Sharing the field among bonds: the XYZ model in a field on an infinite two-leg ladder

Each site has a spin ½ with Pauli matrices X, Y, Z, and a string is a product of these. H is the sum of h over all shifts of the site numbers by multiples of 2. Enclose the ground-state energy per cell, e₀, for
  (a) h = −4X₁X₂ − Y₁Y₂ − 2X₁X₃ + Y₁Y₃ + 2Z₁Z₃ − 2X₂X₄ + Y₂Y₄ + 2Z₂Z₄ − 6Z₁ − 6Z₂
  (b) h = −7X₁X₂ − Y₁Y₂ + Z₁Z₂ − 4X₁X₃ − Y₁Y₃ − 4X₂X₄ − Y₂Y₄ − 8Z₁ − 8Z₂
  (c) h = 3X₁X₂ + 4X₁X₃ + 4X₂X₄ − 4Z₁ − 4Z₂
  (d) h = −8X₁X₂ − 3Y₁Y₂ + Z₁Z₂ − 9X₁X₃ − 4Y₁Y₃ − 9X₂X₄ − 4Y₂Y₄ − 18Z₁ − 18Z₂

Bounds are rounded outwards (lower ones down, upper ones up). Percentages come from the rounded numbers as printed.

(a) Giving each term its own lowest eigenvalue, e₀ ≥ −27. On one bond, ZZ = q = ±1 is conserved, so YY = −qXX and the second Z is q times the first. That leaves two anticommuting strings, so xXX + yYY + zZZ with fields −b and −b′ has the lowest level qz − √((x − qy)² + (b + qb′)²), listed below for q = 1 and then −1. Each site's field may be divided among its bonds so as to raise the total. Split h, up to shifts, into the left sides of
  −4X₁X₂ − Y₁Y₂ − 2Z₁ − 2Z₂ ≥ min(−√(3² + 4²), −√(5² + 0²)) = −5
  −2X₁X₃ + Y₁Y₃ + 2Z₁Z₃ − 2Z₁ − 2Z₃ ≥ min(2 − √(3² + 4²), −2 − √(1² + 0²)) = −3
  −2X₂X₄ + Y₂Y₄ + 2Z₂Z₄ − 2Z₂ − 2Z₄ ≥ −3
So e₀ ≥ −11.

Both values of q tie on every bond, as these fields are tuned to make a product state exact. With ⟨Z⟩ = 1/2 and ⟨X⟩ = √3/2 on every site, ⟨h⟩ = −8·(3/4) + 4·(1/4) − 12·(1/2) = −11. The bounds meet, so e₀ = −11.

(b) Term by term, e₀ ≥ −35. Split h, up to shifts, into the left sides of
  −7X₁X₂ − Y₁Y₂ + Z₁Z₂ − 4Z₁ − 4Z₂ ≥ min(1 − √(6² + 8²), −1 − √(8² + 0²)) = −9
  −4X₁X₃ − Y₁Y₃ − 2Z₁ − 2Z₃ ≥ −5
  −4X₂X₄ − Y₂Y₄ − 2Z₂ − 2Z₄ ≥ −5
So e₀ ≥ −19.

With ⟨Z⟩ = 1/2 and ⟨X⟩ = √3/2 on every site, ⟨h⟩ = −15·(3/4) + 1/4 − 16·(1/2) = −19. The bounds meet, so e₀ = −19.

(c) Term by term, e₀ ≥ −19. Split h, up to shifts, into the left sides of
  3X₁X₂ − Z₁ − Z₂ ≥ min(−√(3² + 2²), −√(3² + 0²)) = −√13
  4X₁X₃ − (3/2)Z₁ − (3/2)Z₃ ≥ min(−√(4² + 3²), −√(4² + 0²)) = −5
  4X₂X₄ − (3/2)Z₂ − (3/2)Z₄ ≥ −5
So e₀ ≥ −10 − √13 ≥ −13.6056.

For an upper bound, take these blocks side by side (unnormalized, with Z = 1 on ↑), repeated every four sites:
  6|↑↑⟩ + 4|↑↓⟩ − 4|↓↑⟩ − 3|↓↓⟩ on sites 3 and 5, with ⟨X₃⟩ = −72/77, ⟨Z₃⟩ = ⟨Z₅⟩ = 27/77, ⟨X₅⟩ = 72/77, ⟨X₃X₅⟩ = −68/77
  6|↑↑⟩ − 4|↑↓⟩ + 4|↓↑⟩ − 3|↓↓⟩ on sites 4 and 6, with ⟨X₄⟩ = 72/77, ⟨Z₄⟩ = ⟨Z₆⟩ = 27/77, ⟨X₆⟩ = −72/77, ⟨X₄X₆⟩ = −68/77
A term's mean is the product of its parts' means in the blocks. The terms of h and of its shift by 2 give e₀ ≤ [3·(72/77)·(−72/77) + 4·(72/77)·(−72/77) + 4·(−72/77)·(72/77) − 4·(27/77) − 4·(27/77) + 3·(−72/77)·(72/77) + 4·(−68/77) + 4·(−68/77) − 4·(27/77) − 4·(27/77)]/2 ≤ −12.4580.

Hence −13.6056 ≤ e₀ ≤ −12.4580, a gap of 9.2% of the trial energy's depth below the spectrum's mean (at 0). A ring of 12 sites gives −12.482 (uncertified).

(d) Term by term, e₀ ≥ −74. Split h, up to shifts, into the left sides of
  −8X₁X₂ − 3Y₁Y₂ + Z₁Z₂ − 6Z₁ − 6Z₂ ≥ min(1 − √(5² + 12²), −1 − √(11² + 0²)) = −12
  −9X₁X₃ − 4Y₁Y₃ − 6Z₁ − 6Z₃ ≥ min(−√(5² + 12²), −√(13² + 0²)) = −13
  −9X₂X₄ − 4Y₂Y₄ − 6Z₂ − 6Z₄ ≥ −13
So e₀ ≥ −38.

With ⟨Z⟩ = 2/3 and ⟨X⟩ = √5/3 on every site, ⟨h⟩ = −26·(5/9) + 4/9 − 36·(2/3) = −38. The bounds meet, so e₀ = −38.